Magnetization curves of an Ising model on the centred rectangular lattice, with J₁, J₃, J₄ and J₅

The infinite centred rectangular lattice consists of the integer points (x, y) with x + y even, with metric R² = x² + 2y². Each site has a spin σ = ±1, and H = Σ J σᵢσⱼ, counting each pair once, with couplings labelled by symmetry class.

class | R² | example | pairs per site
1 | 3 | (0,0) to (1,1) | 2
3 | 8 | (0,0) to (0,2) | 1
4 | 11 | (0,0) to (3,1) | 2
5 | 12 | (0,0) to (2,2) | 2

Bound the least energy per site E₀ at each magnetization M from 0 to 1, for (J₁, J₃, J₄, J₅) = (20, 5, 7, 13), (4, −1, −2, 1), (−20, 21, 20, −19), (20, −7, 5, 1), (4, 3, 2, −2), (20, 5, 2, −1), (5, −1, 1, 3) and (12, −7, 2, 11).

With spatial averages M = ⟨σ⟩ and C = ⟨σᵢσⱼ⟩, the energy per site is E = 2J₁C₁ + J₃C₃ + 2J₄C₄ + 2J₅C₅. An inequality that holds in every state of a small cluster can be averaged over all the cluster's symmetry images. That makes it a linear constraint on these moments in any configuration, periodic or not. Below, a, b, c, … are the values on a cluster's sites, in order, and brackets give the classes of their pairs. Coexisting domains of two structures attain the chord between their points (M, E). Kanamori's method proves a chord to be E₀ by writing E minus the chord as a sum of nonnegative terms.

For (20, 5, 7, 13), E = 40C₁ + 5C₃ + 14C₄ + 26C₅. A search of periodic cells suggests these structures, with moments (M, C₁, C₃, C₄, C₅):
I: σ = −1 only where y ≡ 0, 1 mod 4 (4-site cell); (0, 0, −1, 0, −1); E = −31
II: σ = −1 only where y ≡ 0 mod 3 (3-site cell); (1/3, −1/3, −1/3, −1/3, −1/3); E = −85/3
III: σ = +1 everywhere; (1, 1, 1, 1, 1); E = 85

On the pair a (0,0), b (2,2) [in class 5], L₁ = ⟨(1−a)(1−b)⟩ = 1 − 2M + C₅ ≥ 0.
On the triangle a (1,−1), b (0,0), c (3,1) [ab in class 1; bc in 4; ac in 5], ⟨(a+b+c)²⟩ = 3 + 2C₁ + 2C₄ + 2C₅ ≥ 1, as the sum is odd, so L₂ = 1 + C₁ + C₄ + C₅ ≥ 0.
On (0,0), (1,1), (2,2) [ab, bc in 1; ac in 5], (a+b+c)² ≥ 1 gives L₃ = 1 + 2C₁ + C₅ ≥ 0.
On (0,0), (1,1), (0,2) [ab, bc in 1; ac in 3], (a+b+c)² ≥ 1 gives L₄ = 1 + 2C₁ + C₃ ≥ 0.
Chord I–II is exact, as E − (8M − 31) = 4L₁ + 14L₂ + 8L₃ + 5L₄ ≥ 0.
On (0,0), (3,1) [in class 4], L₅ = ⟨(1−a)(1−b)⟩ = 1 − 2M + C₄ ≥ 0.
On (0,0), (0,2) [in class 3], L₆ = ⟨(1−a)(1−b)⟩ = 1 − 2M + C₃ ≥ 0.
On (0,0), (1,1) [in class 1], L₇ = ⟨(1−a)(1−b)⟩ = 1 − 2M + C₁ ≥ 0.
Chord II–III is exact, as E − (170M − 85) = 26L₁ + 14L₅ + 5L₆ + 40L₇ ≥ 0.

So in a field, with energy E − hM, M = 0 for 0 < h < 8, M = 1/3 for 8 < h < 170 and M = 1 for h > 170. A linear program at fixed M also bounds E₀, starting from the range that the one-site moment leaves each term alone (Fréchet's inequalities). The table gives its bound at the M of I and II as larger clusters are admitted, and the worst gap there, relative to the 340/9 by which II beats a random arrangement with the same M, which has E = 85/9.

M | 0 | 1/3 | gap
each term alone (Fréchet) | −85 | −85/3 | 143%
plus L on ≤ 3 sites | −31 | −85/3 | 0

For (4, −1, −2, 1), E = 8C₁ − C₃ − 4C₄ + 2C₅. The candidates are:
IV: σ = +1 only where x ≡ 0 mod 3 (3-site cell); (−1/3, −1/3, 1, 1, −1/3); E = −25/3
V: σ = −1 only where x ≡ 0 mod 3 (3-site cell); (1/3, −1/3, 1, 1, −1/3); E = −25/3
III: M = 1, E = 5

On the sites of L₂, (a+b−c)² ≥ 1 gives L₈ = 1 + C₁ − C₄ − C₅ ≥ 0.
Chord IV–V is exact, as E + 25/3 = (10/3)L₃ + (4/3)L₈ + (1 − C₃) + (8/3)(1 − C₄) ≥ 0.
Chord V–III is exact, as E − (20M − 15) = 2L₁ + 8L₇ + (1 − C₃) + 4(1 − C₄) ≥ 0.
So M = 1/3 for 0 < h < 20 and M = 1 for h > 20.

For (−20, 21, 20, −19), E = −40C₁ + 21C₃ + 40C₄ − 38C₅. The candidates are:
VI: σ = −1 only where x − y ≡ 0 mod 4 (2-site cell); (0, 0, −1, 0, 1); E = −59
VII: σ = −1 only where x − y ≡ 0 mod 3 (3-site cell); (1/3, 1/3, −1/3, −1/3, 1/3); E = −139/3
III: M = 1, E = −17

On the sites of L₄, (a−b+c)² ≥ 1 gives L₉ = 1 − 2C₁ + C₃ ≥ 0.
On the sites of L₂, (b+c−a)² ≥ 1 gives L₁₀ = 1 − C₁ + C₄ − C₅ ≥ 0.
On (0,0), (3,1), (0,2) [ac in 3; ab, bc in 4], (a+b+c)² ≥ 1 gives L₁₁ = 1 + C₃ + 2C₄ ≥ 0.
Chord VI–VII is exact, as E − (38M − 59) = 19L₆ + L₉ + 38L₁₀ + L₁₁ ≥ 0.
Chord VII–III is exact, as E − (44M − 61) = 2L₅ + 20L₆ + L₉ + 38L₁₀ ≥ 0.
So M = 0 for 0 < h < 38, M = 1/3 for 38 < h < 44 and M = 1 for h > 44. At M = 0 the linear program's bound, with Fréchet's inequalities always kept, drops from −59 to −61 without L₉, −97 without L₁₀ and −61 without L₁₁. No other single L matters there.

For (20, −7, 5, 1), E = 40C₁ − 7C₃ + 10C₄ + 2C₅. The candidates are:
VIII: σ = −1 only where x ≡ 0 mod 2 (2-site cell); (0, −1, 1, −1, 1); E = −55
IX: σ = −1 only where x ≡ 0 mod 4 (4-site cell); (1/2, 0, 1, 0, 0); E = −7
III: M = 1, E = 45

On a (0,0), b (2,0), c (−1,1), d (1,1), e (0,2) [ac, ad, bd, ce, de in 1; ab, cd in a further class 2, with R² = 4; ae in 3; bc in 4; be in 5], ⟨(b+c+d+2e−a−1)²⟩ = 9 − 8M + 6C₁ − 4C₃ + 2C₄ + 4C₅ ≥ 1, so L₁₂ = 4 − 4M + 3C₁ − 2C₃ + C₄ + 2C₅ ≥ 0.
Chord VIII–IX is exact, as E − (96M − 55) = 9L₅ + 37L₇ + L₁₂ + 5(1 − C₃) ≥ 0.
Chord IX–III is exact, as E − (104M − 59) = 2L₁ + 10L₅ + 40L₇ + 7(1 − C₃) ≥ 0.
So M = 0 for 0 < h < 96, M = 1/2 for 96 < h < 104 and M = 1 for h > 104.

For (4, 3, 2, −2), E = 8C₁ + 3C₃ + 4C₄ − 4C₅. The candidates are:
VIII: M = 0, E = −13
X: σ = −1 only at (0,0), with periods (2,2), (2,−2) (4-site cell); (1/2, 0, 0, 0, 1); E = −4
III: M = 1, E = 11

On the sites of L₁₂, ⟨(a−b+c+d+2e−1)²⟩ = 9 − 8M + 10C₁ + 4C₃ − 2C₄ − 4C₅ ≥ 1, so L₁₃ = 4 − 4M + 5C₁ + 2C₃ − C₄ − 2C₅ ≥ 0.
Chord VIII–X is exact, as E − (18M − 13) = (11/2)L₅ + (1/2)L₇ + (3/2)L₁₃ + (1 − C₅) ≥ 0.
Chord X–III is exact, as E − (30M − 19) = 4L₅ + 3L₆ + 8L₇ + 4(1 − C₅) ≥ 0.
So M = 0 for 0 < h < 18, M = 1/2 for 18 < h < 30 and M = 1 for h > 30.

For (20, 5, 2, −1), E = 40C₁ + 5C₃ + 4C₄ − 2C₅. The candidates are:
VIII: M = 0, E = −41
II: M = 1/3, E = −47/3
X: M = 1/2, E = −2
III: M = 1, E = 47

On a (1,−1), b (0,0), c (2,0), d (1,1), e (0,2), add these lines, whose means follow the arrows:
  −(a + b + c + d) → −4M
  ab + ac + bd + cd → 4C₁
  ad + be → 2C₃
  −ce → −C₅
Over 2⁵ states the least sum is −3, so L₁₄ = 3 − 4M + 4C₁ + 2C₃ − C₅ ≥ 0.
Chord VIII–II is exact, as E − (76M − 41) = (1/2)L₂ + (7/2)L₅ + (59/2)L₇ + (5/2)L₁₄ ≥ 0.
Chord II–X is exact, as E − (82M − 43) = 4L₅ + L₆ + 32L₇ + 2L₁₄ ≥ 0.
Chord X–III is exact, as E − (98M − 51) = 4L₅ + 5L₆ + 40L₇ + 2(1 − C₅) ≥ 0.
So M = 0 for 0 < h < 76, M = 1/3 for 76 < h < 82, M = 1/2 for 82 < h < 98 and M = 1 for h > 98.

For (5, −1, 1, 3), E = 10C₁ − C₃ + 2C₄ + 6C₅. The candidates are:
VIII: M = 0, E = −7
II: M = 1/3, E = −17/3
IX: M = 1/2, E = −1
III: M = 1, E = 17

On a (0,0), b (2,0), c (−1,1), d (1,1), e (0,2), add:
  −(b + c + d + e) → −4M
  bd + ce + de → 3C₁
  −ae → −C₃
  bc → C₄
  2be → 2C₅
  cd − ab → 0, in class 2
Over 2⁵ states the least sum is −3, so L₁₅ = 3 − 4M + 3C₁ − C₃ + C₄ + 2C₅ ≥ 0.
Chord VIII–II is exact, as E − (4M − 7) = L₂ + 3L₃ + L₁₅ ≥ 0.
Chord II–IX is exact, as E − (28M − 15) = 4L₁ + L₅ + 7L₇ + L₁₅ ≥ 0.
Chord IX–III is exact, as E − (36M − 19) = 6L₁ + 2L₅ + 10L₇ + (1 − C₃) ≥ 0.
So M = 0 for 0 < h < 4, M = 1/3 for 4 < h < 28, M = 1/2 for 28 < h < 36 and M = 1 for h > 36. At M = 1/3 the linear program's bound drops from −17/3 to −19/3 without L₁₅. No other single L matters there.

For (12, −7, 2, 11), E = 24C₁ − 7C₃ + 4C₄ + 22C₅. The candidates are:
XI: σ = −1 only where x ≡ 0, 1 mod 4 (4-site cell); (0, 0, 1, 0, −1); E = −29
V: M = 1/3, E = −55/3
IX: M = 1/2, E = −7
III: M = 1, E = 43

Chord XI–V is exact, as E − (32M − 29) = 8L₁ + 6L₃ + 4L₁₅ + 3(1 − C₃) ≥ 0.
Chord V–IX is exact, as E − (68M − 41) = 14L₁ + 12L₇ + 4L₁₅ + 3(1 − C₃) ≥ 0.
Chord IX–III is exact, as E − (100M − 57) = 22L₁ + 4L₅ + 24L₇ + 7(1 − C₃) ≥ 0.
So M = 0 for 0 < h < 32, M = 1/3 for 32 < h < 68, M = 1/2 for 68 < h < 100 and M = 1 for h > 100. At M = 0 the linear program's bound drops from −29 to −169/5 without L₃. No other single L matters there.

The searches whose results were kept took 0.06 s, with candidate clusters and inequalities already listed.